Confining the equilibrium size of ¹Ag in two electrons on charges 1/2, 1/3, 1/2 and 1/3 (60° rhombus)

Two electrons move in the continuum around fixed point charges: X(1), X(2), X(3) and X(4) go round a rhombus of side R, whose angle at X(1) is 60°. In atomic units Ĥ = h₁ + h₂ + 1/r₁₂ + C/R, with h = −∇²/2 − (1/2)/r_X(1) − (1/3)/r_X(2) − (1/2)/r_X(3) − (1/3)/r_X(4). Here C/R is the centres' exact repulsion, so C is (1/9)/1 + 4·(1/6)/1 + (1/4)/1.732 ≈ 0.922. The point group is D2h, with X(1) at (0.87, 0, 0)R, X(2) at (0, 0.50, 0)R, X(3) at (−0.87, 0, 0)R and X(4) at (0, −0.50, 0)R. E(R) is the lowest level in ¹Ag (totally symmetric). Where is its minimum, with the shape held fixed?

Bounds are rounded outwards (lower ones down, upper ones up), C is rounded down in the bound for small R, and each chord's constant term comes from its rounded slope. Gaps and percentages come from the printed numbers, and the gaps are rounded up.

At each size, h is replaced by certified lower bounds on its levels, and 1/r₁₂ by the smaller (Q r₁₂ Q)⁻¹ on a set Q of orbital pairs. That is Bazley's lower bound on E, and it also gives a ρ below the next level. A normalized ψ of K correlated Gaussians gives the upper bound λ, with residual r = (Ĥ − λ)ψ. For a shift c that makes Ĥ + c positive, (Ĥ − E)(Ĥ − ρ)/(Ĥ + c) ≥ 0. This weighted form of Temple's inequality puts E within the gap μ(ρ + c)/(ρ − λ) of λ, for a certified μ ≥ ⟨r|(Ĥ + c)⁻¹|r⟩, rounded up far enough to cover the rounding of λ. An uncertified scan with a small basis locates the well and guides the choice of sizes. At R = 1.86, where ρ = −0.253 and c = 1.555:

K | λ | weighted gap
8 | −0.4465 | 0.00343·1.302/0.1935 ≤ 0.0231
16 | −0.44784 | 0.000560·1.302/0.19484 ≤ 0.00375
32 | −0.448036 | 8.38×10⁻⁵·1.302/0.195036 ≤ 0.000560
64 | −0.4480658 | 8.44×10⁻⁶·1.302/0.1950658 ≤ 0.0000564
128 | −0.44806868 | 9.91×10⁻⁷·1.302/0.19506868 ≤ 0.00000662
256 | −0.448068975 | 1.25×10⁻⁷·1.302/0.195068975 ≤ 0.000000835

The well's lowest upper bound is U = −0.448068975, at R = 1.86. Other sizes, each with its own c, can do with fewer Gaussians where they lie well above that:

R | Bazley | ρ | K | λ | weighted gap | best lower bound L | seconds
0.9 | −0.2998 | −0.002 | 8 | −0.2840 | 0.00333·2.274/0.2820 ≤ 0.0269 | −0.2998 | 14
1.55 | −0.4507 | −0.224 | 32 | −0.440638 | 8.02×10⁻⁵·1.472/0.216638 ≤ 0.000545 | −0.441183 | 13
1.78 | −0.4569 | −0.246 | 128 | −0.44768969 | 8.69×10⁻⁷·1.346/0.20168969 ≤ 0.00000580 | −0.44769549 | 45
1.838 | −0.4568 | −0.251 | 256 | −0.448045839 | 1.29×10⁻⁷·1.318/0.197045839 ≤ 0.000000863 | −0.448046702 | 150
1.852 | −0.4568 | −0.253 | 256 | −0.448067241 | 1.17×10⁻⁷·1.3/0.195067241 ≤ 0.000000780 | −0.448068021 | 110
1.86 | −0.4567 | −0.253 | 256 | −0.448068975 | 1.25×10⁻⁷·1.302/0.195068975 ≤ 0.000000835 | −0.448069810 | 150
1.864 | −0.4565 | −0.253 | 256 | −0.448067049 | 1.18×10⁻⁷·1.303/0.195067049 ≤ 0.000000789 | −0.448067838 | 140
1.88 | −0.4566 | −0.254 | 256 | −0.448041142 | 1.33×10⁻⁷·1.306/0.194041142 ≤ 0.000000896 | −0.448042038 | 130
1.95 | −0.4557 | −0.257 | 128 | −0.44761096 | 8.19×10⁻⁷·1.261/0.19061096 ≤ 0.00000542 | −0.44761638 | 34
2.25 | −0.4478 | −0.268 | 32 | −0.441491 | 0.000106·1.153/0.173491 ≤ 0.000705 | −0.442196 | 11
3.7 | −0.3907 | −0.266 | 8 | −0.3865 | 0.00348·0.725/0.1205 ≤ 0.0210 | −0.3907 | 9.7
8 | −0.3059 | −0.241 | 8 | −0.30498 | 0.00138·0.664/0.06398 ≤ 0.01433 | −0.3059 | 7.5
17 | −0.2747 | −0.208 | 8 | −0.27426 | 0.000180·0.738/0.06626 ≤ 0.00201 | −0.2747 | 21

Scaling lengths by R turns R²Ĥ into a kinetic energy plus R times a fixed potential, so R²E is concave and lies above its chords. Between sizes a and b, R²(E − U) is therefore at least its own chord less |U|(R − a)(b − R). Give each size with L > U the reach w = R√((L − U)/|U|), rounded down. By Cauchy–Schwarz, E stays above U between two sizes whose reaches add up to more than the step between them:

R | L − U | w | w + next w, against the step
0.9 | 0.148268975 | 0.517 | 0.709 > 0.65
1.55 | 0.006885975 | 0.192 | 0.2433 > 0.23
1.78 | 0.000373485 | 0.0513 | 0.0642 > 0.058
1.838 | 0.000022273 | 0.0129 | 0.0156 > 0.014
1.852 | 0.000000954 | 0.0027 | —
1.86 | −0.000000835 | no reach | —
1.864 | 0.000001137 | 0.00296 | 0.01746 > 0.016
1.88 | 0.000026937 | 0.0145 | 0.0764 > 0.07
1.95 | 0.000452595 | 0.0619 | 0.3189 > 0.3
2.25 | 0.005872975 | 0.257 | 1.577 > 1.45
3.7 | 0.057368975 | 1.32 | 5.82 > 4.3
8 | 0.142168975 | 4.5 | 15 > 9
17 | 0.173368975 | 10.5 | —

For small R, uniting the centres and dropping the electrons' repulsion (1s², charge 5/3) gives E ≥ −25/9 + 0.9221/R, which is at least 0.29 up to R = 0.3. Its reach there is 0.385, and 0.902 > 0.6 joins it to R = 0.9. For large R, the lowest level of h is above −0.1815 at R = 17 and never falls on stretching (Lieb and Simon), so from there on E ≥ −0.3630 > U. Over all R, then, E is lowest between R = 1.852 and 1.864 (±0.32%). The chords there, rounded down to R²E ≥ 1.544901680 − 1.664002148R and 1.550289910 − 1.666899046R, keep E above −0.44807110 and −0.44806982, so that minimum is in [−0.44807110, −0.448068975]. The minimum is between 0.198068975 and 0.19807110 below separated centres with one 1s electron on a charge 1/2 and one 1s electron on another charge 1/2 (−1/8 − 1/8 = −0.25), a depth known to ±0.00054%. Other ways of breaking up, or of changing shape, may lie lower. Bazley's bounds alone first exceed U at R = 0.9 and 2.25, going outwards.